The mixture A₃B in a three-dimensional trap, with Coulomb forces

Three bosons A of mass 1 and one particle B of mass 6 move in ℝ³, each with p²/2m + ½mx² (ħ = ω = 1). A pair at distance r has V = 0.5/r for AA and V = 1/r for AB. E is the ground-state energy.

Bounds, including those on the pairs' levels, are rounded outwards (lower ones down, upper ones up). The gap and its percentage come from the printed numbers.

The total mass is 3 + 6 = 9. Post's identity makes H − 3/2 a sum of pair terms ½wp² + ½kr² + V, with k = mm′/9 and w = (m + m′)²/(9mm′). Bazley's projection certifies their levels.
pair | number | k | w | √(wk) | first order | level ≥
AA | 3 | 1/9 | 4/9 | 0.2222 | 0.3333 + 0.3989 | 0.6670
AB | 3 | 2/3 | 49/54 | 0.7778 | 1.1667 + 1.0447 | 2.0745
So E ≥ 1.5 + 3 × 0.6670 + 3 × 2.0745 = 9.7245.

The internal kinetic energy of A₃ can be reshared, since any normalized mix of pᵢ − P/N, pⱼ − P′/N′ and two species' relative momentum is conjugate to r, with P and P′ their total momenta. A share s from N bosons of total mass M gives like pairs w = 4s/M, and n unlike pairs √w = Σ√(s(N − 1)²/Mn) + √((M + M′)²/9MM′n). A gives 0.31 (was 1/3) to AA and 0.69 (was 2/3) to AB (0.34 s to optimize).
pair | w, rounded down | √(wk) | first order | level ≥
AA | 0.31 × 4/3 ≥ 0.41333 | 0.2143 | 0.3215 + 0.4062 | 0.6586
AB | [√(0.69 × 4/9) + √(1/6)]² ≥ 0.92548 | 0.78548 | 1.1782 + 1.0395 | 2.0832
Now E ≥ 1.5 + 3 × 0.6586 + 3 × 2.0832 = 9.7254.

From above take exp(−½Σar²), with a = 0.066 for AA and 0.47 for AB. A pair has ⟨r²⟩ = (3/2)R and ⟨1/r⟩ = 2/√(πR), where R is its resistance in a network of conductances a. Modes within A have stiffness 3 × 0.066 + 1 × 0.47 = 0.668. Energies are rounded up.
pair | R | (3/4)a(1/m + 1/m′) | (3/4)kR | ⟨V⟩ | all such pairs
AA | 2/0.668 ≈ 2.99401 | 0.0990 | 0.2496 | 0.3261 | 2.0241
AB | (2/3)/0.668 + 1/1.410 ≈ 1.70722 | 0.4113 | 0.8537 | 0.8636 | 6.3858
With the centre of mass, E ≤ 9.9099.

So 9.7254 ≤ E ≤ 9.9099. The gap 0.1845 is 5.2% of the trial state's Σ|⟨V⟩| = 3.57, and resharing gained little. Gaussians of the unrounded widths overshoot the reshared levels by totals of 0.0619 for AA and 0.1220 for AB, leaving 0.0006 for the trial state's extra kinetic energy and rounding.

Scaling every V gives:
V for AB | A's share to AB | Post | reshared | upper
0.2/r | 0.68 | 6.836 | 6.836 | 6.847
4/r | 0.68 | 17.546 | 17.547 | 18.941